Two-sided bounds on the three lowest M = 0⁺ levels of charges −1, −1, +4 with masses 3, 1, ∞ in a plane

Particles 1, 2 and 3 have charges −1, −1, +4 and masses 3, 1, ∞, and move in a continuous plane, with 1/r potentials. With ħ = 1,
H = p₁²/6 + p₂²/2 − 4/r₁ − 4/r₂ + 1/r₁₂,
where r₁ and r₂ are measured from particle 3.
The M = 0⁺ sector has angular momentum 0 and even parity under reflection. Its continuum starts at E∞ = −96, the 1s energy of the pair (1, 3). Enclose its lowest levels E₁ ≤ E₂ ≤ E₃, relative to the binding energies Bₖ = E∞ − Eₖ.

Bounds and the final ranges are rounded outwards (lower ends down, upper ends up). Gaps, shortfalls and percentages in the text come from the printed numbers, unless stated otherwise.

Dropping the repulsion. Removing the positive term 1/r₁₂ lowers every level and leaves the hydrogenic energies −24/(n₁ − ½)² − 8/(n₂ − ½)², of which those with both particles above 1s lie in the continuum. So E₁ ≥ −128.000 (1s1s), E₂ ≥ −99.556 (1s2s), E₃ ≥ −97.280 (1s3s) and E₄ ≥ −96.654 (1s4s). Particle 1's orbital is named first. The radial functions begin 1s ∝ exp(−24r₁), 1s ∝ exp(−8r₂), 2s ∝ (1 − (16/3)r₂) exp(−(8/3)r₂), 3s ∝ (1 − 6.4r₂ + 5.12r₂²) exp(−1.6r₂) and 4s ∝ (1 − (48/7)r₂ + 7.84r₂² − 1.99r₂³) exp(−(8/7)r₂).

Bazley's projection. Part of the repulsion can be put back: summed over the lowest j of these states, Cauchy–Schwarz gives 1/r₁₂ ≥ Σ |m⟩(D⁻¹)ₘₙ⟨n| with Dₘₙ = ⟨m|r₁₂|n⟩. For 1s1s, 1s2s, 1s3s and 1s4s,
D ≈ [0.134, −0.0394, −0.0167, −0.00983; −0.0394, 0.876, −0.280, −0.121; −0.0167, −0.280, 2.38, −0.686; −0.00983, −0.121, −0.686, 4.63],
D⁻¹ ≈ [7.59, 0.383, 0.111, 0.0425; 0.383, 1.22, 0.162, 0.0567; 0.111, 0.162, 0.461, 0.0728; 0.0425, 0.0567, 0.0728, 0.228],
whose diagonal keeps 55%, 72%, 74% and 71% of their mean repulsions 13.7, 1.69, 0.621 and 0.319. Adding such a matrix, unrounded, to the j energies and diagonalizing gives the bounds below, for some of the j tried. States left out keep their energies, and are named in brackets where they set a bound.
j | up to | E₁ ≥ | E₂ ≥ | E₃ ≥ | E₄ ≥
1 | 1s1s | −120.543 | −99.556 (1s2s) | −97.280 (1s3s) | −96.654 (1s4s)
2 | 1s2s | −120.449 | −98.394 | −97.280 (1s3s) | −96.654 (1s4s)
3 | 1s3s | −120.429 | −98.360 | −96.827 | −96.654 (1s4s)
4 | 1s4s | −120.422 | −98.350 | −96.816 | −96.408
5 | 1s5s | −120.418 | −98.346 | −96.813 | −96.406
9 | 1s9s | −120.414 | −98.341 | −96.809 | −96.404

Temple and Lehmann. Take the bound on E₄ as ρ = −96.404. No level lies between E₃ and ρ, so (H − E₃)(H + 96.404) ≥ 0. Any ψ with ⟨H⟩ < −96.404 and variance σ² then gives E₃ ≥ ⟨H⟩ − σ²/(−96.404 − ⟨H⟩). Temple's bound uses the third Rayleigh–Ritz function, and Lehmann's the function that maximizes the right-hand side, among
ψ = P(Ω) exp(−24r₁ − 2r₂) + P(Ω − 2) exp(−24r₁ − 6.9r₂) + P(Ω − 1) exp(−28r₁ − 28r₂),
where each P(n) is a polynomial of degree n in r₁, r₂, r₁₂ (absent for n < 0). In a plane 1/r isn't square-integrable, so ‖Hψ‖ is finite only if the poles cancel. P is therefore restricted so that each term has the logarithmic slopes −24 in r₁, −8 in r₂ and 1.5 in r₁₂ at every contact where it doesn't vanish. The first that qualifies is, to three digits,
(1 − 6r₂ + 1.5r₁₂ − 9r₂r₁₂) exp(−24r₁ − 2r₂).
For φ = exp(−24r₁ − 2r₂), with θᵢ the angle at particle i,
Hφ/φ ≈ −98 − 3/r₂ + 1/r₁₂,
[H, r₁₂]φ/φ ≈ −2/(3r₁₂) + 8 cos θ₁ + 2 cos θ₂,
so a factor 1 + 1.5r₁₂ cancels φ's pole at r₁₂ = 0. The table gives the Ritz upper bound, that function's variance, the two lower bounds, and the gap from Lehmann to Ritz.
Ω | terms | Ritz | σ² | Temple | Lehmann | gap/B₃ | seconds
3 | 10 | −96.4949 | 9.76 | −204 | −98.1 | 2.2 | 0.3
4 | 31 | −96.7139 | 1.21 | −100.7 | −96.90 | 0.25 | 0.6
5 | 68 | −96.7311 | 0.0505 | −96.89 | −96.7383 | 0.0098 | 1
6 | 123 | −96.7321 | 0.00607 | −96.751 | −96.7339 | 0.0025 | 2
7 | 199 | −96.732271 | 6.99e-4 | −96.7345 | −96.73298 | 9.7e-4 | 3
8 | 299 | −96.732276 | 2.07e-4 | −96.73291 | −96.73267 | 5.4e-4 | 7
At Ω = 4, by the unrounded values, Lehmann gives up about 0.018 in ⟨H⟩ to cut σ² from 1.21 to 0.0594. Interval arithmetic certifies −96.73267 ≤ E₃ ≤ −96.732276, and the upper bound gives the scale B₃ ≈ 0.7323.

Where the slack in E₃ is. By quadrature, each range of the larger distance holds these shares of the Ritz function's probability and variance:
max(r₁, r₂) | probability at Ω = 6 | σ² at Ω = 4 | σ² at Ω = 6
below 0.01 | < 0.1% | 0.1% | 6.7%
0.01 to 0.2 | 0.4% | 55.0% | 75.7%
0.2 to 3 | 46.5% | 39.9% | 14.2%
3 to 8 | 53.1% | 5.0% | 3.2%
above 8 | < 0.1% | < 0.1% | 0.2%

Level 2. The lower bound on E₃, rounded down, now serves as ρ = −96.74, with
ψ = P(Ω) exp(−24r₁ − 3.4r₂) + P(Ω − 1) exp(−28r₁ − 28r₂). Its first term has Hφ/φ ≈ −101.78 − 2.3/r₂ + 1/r₁₂.
Ω | terms | Ritz | σ² | Temple | Lehmann | gap/B₂ | seconds
2 | 2 | −97.7 | 14.2 | −113 | −111 | 6.5 | 0.07
3 | 10 | −98.02 | 1.53 | −99.3 | −98.98 | 0.47 | 0.1
4 | 29 | −98.05 | 0.390 | −98.35 | −98.17 | 0.058 | 0.2
5 | 59 | −98.0567 | 0.0434 | −98.090 | −98.072 | 0.0074 | 0.3
6 | 102 | −98.0570 | 0.0113 | −98.0656 | −98.0596 | 0.0013 | 0.7
7 | 160 | −98.05703 | 0.00197 | −98.0586 | −98.05800 | 4.7e-4 | 2
8 | 235 | −98.05703 | 9.62e-4 | −98.05777 | −98.05754 | 2.5e-4 | 4
So −98.05754 ≤ E₂ ≤ −98.05703, and the upper bound gives the scale B₂ ≈ 2.057.

Lehmann's bound on E₂ at Ω = 6, with other proved values of ρ, each rounded down, and its shortfall from the upper bound −98.05703:
level that ρ bounds, and how | ρ | E₂ ≥ | shortfall/B₂
E₃, no repulsion | −97.28 | −98.0615 | 0.0022
E₃, Bazley, j = 9 | −96.81 | −98.0598 | 0.0013
E₃, as above | −96.74 | −98.0596 | 0.0012
Lehmann's method can also skip a level. Bazley gives E₄ ≥ −96.41, and if (H − E)(H + 96.41) is negative on a two-dimensional space, then two levels lie in between, so E₂ > E. At Ω = 6 that gives E₂ ≥ −98.0592, and cuts the shortfall from 0.0012 to 0.0011 B₂.
Taking E∞ for ρ, as if no level lay between, would return −96.8, which exceeds the upper bound and is false.

Level 1. The lower bound on E₂, rounded down, now serves as ρ = −98.1, with
ψ = P(Ω) exp(−24r₁ − 11r₂) + P(Ω − 1) exp(−34r₁ − 8r₂) + P(Ω − 1) exp(−53r₁ − 53r₂). Its first term has Hφ/φ ≈ −156.5 + 1.5/r₂ + 1/r₁₂.
Ω | terms | Ritz | σ² | Temple | Lehmann | gap/B₁ | seconds
2 | 2 | −115.0 | 107 | −121.4 | −119.3 | 0.22 | 0.04
3 | 12 | −115.54 | 3.70 | −115.76 | −115.67 | 0.0066 | 0.2
4 | 38 | −115.5503 | 0.397 | −115.574 | −115.5594 | 4.7e-4 | 0.3
5 | 80 | −115.5509 | 0.0607 | −115.5544 | −115.5521 | 6.1e-5 | 0.4
6 | 141 | −115.55094 | 0.00828 | −115.55142 | −115.55122 | 1.4e-5 | 1
7 | 224 | −115.550943 | 0.00313 | −115.55113 | −115.55106 | 6.0e-6 | 3
So −115.55106 ≤ E₁ ≤ −115.550943, and the upper bound gives the scale B₁ ≈ 19.55.

What mattered for E₁. With the space at Ω = 5 restricted in one way at a time, the unrounded bounds lie this far from the unrounded Ritz value at Ω = 7, in units of B₁:
restriction | terms | Ritz above | Lehmann below
full space | 80 | 1.1e-6 | 5.7e-5
without exp(−34r₁ − 8r₂) | 59 | 3.0e-6 | 8.3e-5
without exp(−53r₁ − 53r₂) | 60 | 9.2e-6 | 0.0010
Lifting the cusp conditions, at the price of an infinite variance, takes the Ritz excess from 4.9e-4 to 1.2e-4 at Ω = 3 (40 terms), from 2.9e-5 to 5.6e-6 at Ω = 4 (75 terms) and from 1.1e-6 to 2.8e-7 at Ω = 5 (126 terms).

Bazley's slack. At j = 9, with an eigenvector of about 1.00 1s1s − 0.018 1s2s − 0.0050 1s3s − 0.0023 1s4s + …, the bound E₁ ≥ −120.414 falls short of the best upper bound by 0.25 B₁. By the unrounded bounds, adding the single state 2s2s recovers 0.0011% of the shortfall and 2p2p 0.033%. Adding 2s3s recovers under 0.001%. These gains needn't add, and these states together recover 0.039%.

What follows. Far out, particle 2 feels −3/r, so B = 4.5/ν² defines an effective quantum number ν. The last 3 columns show how far each lower bound falls short of the best upper one, divided by that level's scale.
k | Bₖ | ν | no repulsion | Bazley | Lehmann
1 | 19.550943 to 19.551060 | 0.479 to 0.480 | 0.64 | 0.25 | 6.0e-6
2 | 2.05703 to 2.05754 | 1.478 to 1.480 | 0.73 | 0.14 | 2.5e-4
3 | 0.732276 to 0.732670 | 2.478 to 2.479 | 0.75 | 0.10 | 5.4e-4